LiH³⁺ at a bond length of 1 in a spheroidal cavity and in an electric field: finding a lower bound with a short, complete proof

An electron moves around two fixed nuclei on the z axis: A, of charge 3, at z = −0.5, and B, of charge 1, at z = 0.5. Its distances are a from A and b from B. An electric field of 8 is parallel to z. A hard wall confines it to a + b ≤ 2. E is the ground-state energy. In atomic units, without the constant Coulomb energy between A and B,
  H = −∇²/2 + V, with V = −3/a − 1/b + 8z.
A large variational calculation gives a computed E, which guides the searches but is not used in the proofs. The task is to prove a lower bound without a basis set, and to find an upper bound.

The configurations are |a − b| ≤ 1 ≤ a + b ≤ 2. Let c = (a² + b² − 1)/(2ab), the cosine of the angle between the directions to A and B. Also z = (a² − b²)/2. The lowest state is unique and has no nodes, so it is a function of a and b. With Δ = ∇²,
  |∇a|² = 1, |∇b|² = 1, ∇a·∇b = c, Δa = 2/a, Δb = 2/b.

The local energy of φ = exp(−S) is
  W = Hφ/φ = V + ΔS/2 − |∇S|²/2.
For any state ψ of this form, integration by parts gives ⟨ψ|H − W|ψ⟩ = ∫|∇ψ − ψ∇φ/φ|²/2 ≥ 0, so E ≥ inf W (Barta's inequality). Here S must be finite inside the region. It may have cusps, but no kink across a surface, which would add a delta function to W. To be checked by hand, the proof must be short, so allow at most 35 terms in the numerator of W minus a constant, as one fraction in a and b. Limits are for ε → 0⁺. Proved bounds are rounded outwards.

A beam search adds simple terms to S one at a time, within that limit, with constants sized from the variational calculation. At each step it keeps up to three forms of S, judged by their gap to the computed E and the length of the numerator, and in all it tries about 20. The steps below retrace the start of the winning form, and show in hindsight that all but the last fall short of the final bound. Each new term is compared with others that are picked afterwards, from those that do clearly worse, or from the best few of those that are too long for the search.

Start with S = αa + βb + γ ln(2 − a − b), for which
  W = (α − 3)/a + (β − 1)/b + 8z − γ/(a(2 − a − b)) − γ/(b(2 − a − b)) − γ/(2 − a − b)² − γc/(2 − a − b)² − (α − γ/(2 − a − b))²/2 − (β − γ/(2 − a − b))²/2 − c(α − γ/(2 − a − b))(β − γ/(2 − a − b)).
A search over simple configurations finds a few that bound inf W from above.
  At a = ε, b = 1 + ε (at A), εW tends to C₁ = α − γ − 3, which must not be negative.
  At a = 1 + ε, b = ε (at B), εW tends to C₂ = β − γ − 1, which must not be negative.
  At a = 0.3, b = 1.3 (on the axis, on the side of A), W is W₁ = −α²/2 − αβ + 5αγ − β²/2 + 5βγ − 25γ²/2 + 10α/3 + 10β/13 − 1775γ/78 − 1116/65.
So inf W ≤ W₁ + 75C₁/26 + 425C₂/78 = −α²/2 − αβ + 5αγ − β²/2 + 5βγ − 25γ²/2 + 485α/78 + 485β/78 − 2425γ/78 − 6098/195, which is concave. Whatever the coefficients, that is at most −11.9.

Some candidates for a term δf, with all the coefficients optimized (computed):
  f | terms in the numerator | best δ | inf W
  ln(2 + a − b) | 35 | 1.5 | −8.4
  (a − b)² | 28 | −0.23 | −7.9
  ln(2 + b²) | 45 | −3.3 | −7.2
Another candidate within the limit, b², does better at this step. But the winning form has f = (a − b)², for which Δf = 12 − 4a/b − 4b/a − 4c, so that S = αa + βb + γ ln(2 − a − b) + δ(a − b)².
The winning form has two more terms, ab and a², which raise inf W to about −7.15 (computed). But no short proof is found beyond this step, so stop here.
This step's optimum has α ≈ 1.98, β ≈ −0.346, γ ≈ −0.876 and δ ≈ −0.235. To leave room to round the coefficients, aim for E ≥ −8. No short proof of that is found, nor of E ≥ −8.5, so settle for E ≥ −9. The best bound proved along the way is E ≥ −7.2, with S = 9a/4 + b/8 − 23 ln(2 − a − b)/24 − (a − b)²/2 − 13ab/12 + 2a²/3, but its proof is not short enough to check by hand.

Round the coefficients to fractions one at a time, optimizing the rest again. Repeat with larger denominators, and keep the shortest proof found. With S = 7a/4 − b/2 − ln(2 − a − b) − (a − b)²/4,
  ∂S/∂a = 7/4 − (a − b)/2 + 1/(2 − a − b) = (18 − 11a − 3b + 2a² − 2b²)/(4(2 − a − b))
  ∂S/∂b = −1/2 + (a − b)/2 + 1/(2 − a − b) = (3a − b − a² + b²)/(2(2 − a − b))
  ΔS = 7/(2a) − 1/b − 3 + a/b + b/a + c + 2/(a(2 − a − b)) + 2/(b(2 − a − b)) + 2/(2 − a − b)² + 2c/(2 − a − b)²
Multiply W + 9 by D = 32ab(2 − a − b)², which is positive, one part at a time:
  D(V + 9) = −128a − 384b + 128a² + 1664ab + 384b² − 32a³ − 1312a²b − 1376ab² − 96b³ + 800a³b + 576a²b² − 224ab³ − 512a⁴b − 512a³b² + 512a²b³ + 512ab⁴ + 128a⁵b + 256a⁴b² − 256a²b⁴ − 128ab⁵
  DΔS/2 = −48 + 32a + 320b + 136a² − 400ab − 152b² − 112a³ + 120a²b + 192ab² − 40b³ + 24a⁴ − 48a²b² + 24b⁴
  D|∇S|²/2 = ab(18 − 11a − 3b + 2a² − 2b²)² + 2(18 − 11a − 3b + 2a² − 2b²)(3a − b − a² + b²)(−1 + a² + b²) + 4ab(3a − b − a² + b²)²
    = −108a + 36b + 102a² + 320ab − 42b² + 74a³ − 434a²b + 34ab² − 34b³ − 98a⁴ + 233a³b − 26a²b² − 55ab³ + 46b⁴ + 34a⁵ − 66a⁴b − 4a³b² + 68a²b³ − 30ab⁴ − 2b⁵ − 4a⁶ + 8a⁵b + 4a⁴b² − 16a³b³ + 4a²b⁴ + 8ab⁵ − 4b⁶
  N = D(W + 9) = −48 + 12a − 100b + 162a² + 944ab + 274b² − 218a³ − 758a²b − 1218ab² − 102b³ + 122a⁴ + 567a³b + 554a²b² − 169ab³ − 22b⁴ − 34a⁵ − 446a⁴b − 508a³b² + 444a²b³ + 542ab⁴ + 2b⁵ + 4a⁶ + 120a⁵b + 252a⁴b² + 16a³b³ − 260a²b⁴ − 136ab⁵ + 4b⁶
Put a = 3/2 − v − w/2 and b = 1/2 + v − w/2, with 0 ≤ v ≤ 1 and 0 ≤ w ≤ 1. Then
  4N = wN₁
  N₁ = 16 + 1445w + 188vw − 2364w² − 4060v²w + 2304vw² + 1031w³ + 2112v³w + 1536v²w² − 1536vw³ − 128w⁴ + 256v⁴w − 1024v³w² + 256vw⁴
    = 12w(1 − w)(4 − 5v²)² + 77vw²(3 − 4v²)²/3 + (1 − w)²(4 − 5vw)² + 209vw²(1 − w) + 103vw²(1 − w)² + w(1 − v)(1 − w)²(647 + 25vw) + 128w(1 − v)(1 − w)³ + w(1 − v)²(1 − w)(510 + 1043v) + 134vw(1 − v)³/3 + 1570vw(1 − v)²(1 − vw)/3 + 1235vw(1 − v)²(1 − v²w)/3 + vw/3 + vw² + 10v²w²/3 + 2v⁴w/3 + v⁵w²
In the final forms, every term is a product of squares and of factors that are nonnegative in the allowed ranges, so W ≥ −9 everywhere, and E ≥ −9.

For an upper bound, try ψ = P, with P equal to (2 − a − b) times a polynomial. With the parameters optimized (computed), a constant polynomial gives −1.58. Add up to three more terms, one at a time, for as long as each closes at least 5% of the gap to the computed E and leaves the working short.
For the first of them, 13 candidates are tried. The best, and a few of those that do clearly worse, would give:
  b⁴: −2.15
  b²: −2.86
  a: −4.88
  (a + b)²: −1.98
Keep a.
The other 12 are tried for the next term, and are listed in the same way:
  b³: −5.24
  ab: −4.92
  a⁴: −5.49
  a²: −5.72
Keep a².
The other 11 are tried for the next term. The best, b³, would give −6.14, but no short working is found with it, so it is not kept.

Take S = 0 and P = (11 − 18a + 8a²)(2 − a − b). By the variational principle E ≤ ⟨WP² + |∇P|²/2⟩/⟨P²⟩, where ⟨X⟩ is the mean of X over the allowed region. Here
  W = V + ΔS/2 − |∇S|²/2 = −3/a − 1/b + 8z
  P² = 484 − 2068a − 484b + 3705a² + 1826ab + 121b² − 3548a³ − 2792a²b − 396ab² + 1908a⁴ + 2152a³b + 500a²b² − 544a⁵ − 832a⁴b − 288a³b² + 64a⁶ + 128a⁵b + 64a⁴b²
  |∇P|²/2 = (1165 + 517c) − 2a(1697 + 797c) − 18b(47 + 11c) + 2a²(1845 + 932c) + 4ab(494 + 125c) + 162b² − 16a³(111 + 61c) − 16a²b(95 + 27c) − 288ab² + 64a⁴(5 + 3c) + 128a³b(3 + c) + 128a²b²
Put a = 0.5(λ + μ) and b = 0.5(λ − μ). The volume element is proportional to λ² − μ², with μ from −1 to 1 and λ from 1 to 2. Every integrand is then a polynomial.
With the exact means, ⟨P²⟩ = 43/14 and ⟨WP² + |∇P|²/2⟩ ≈ −17.44, which proves E ≤ −5.67.

Together, −9 ≤ E ≤ −5.67, a window of 3.33.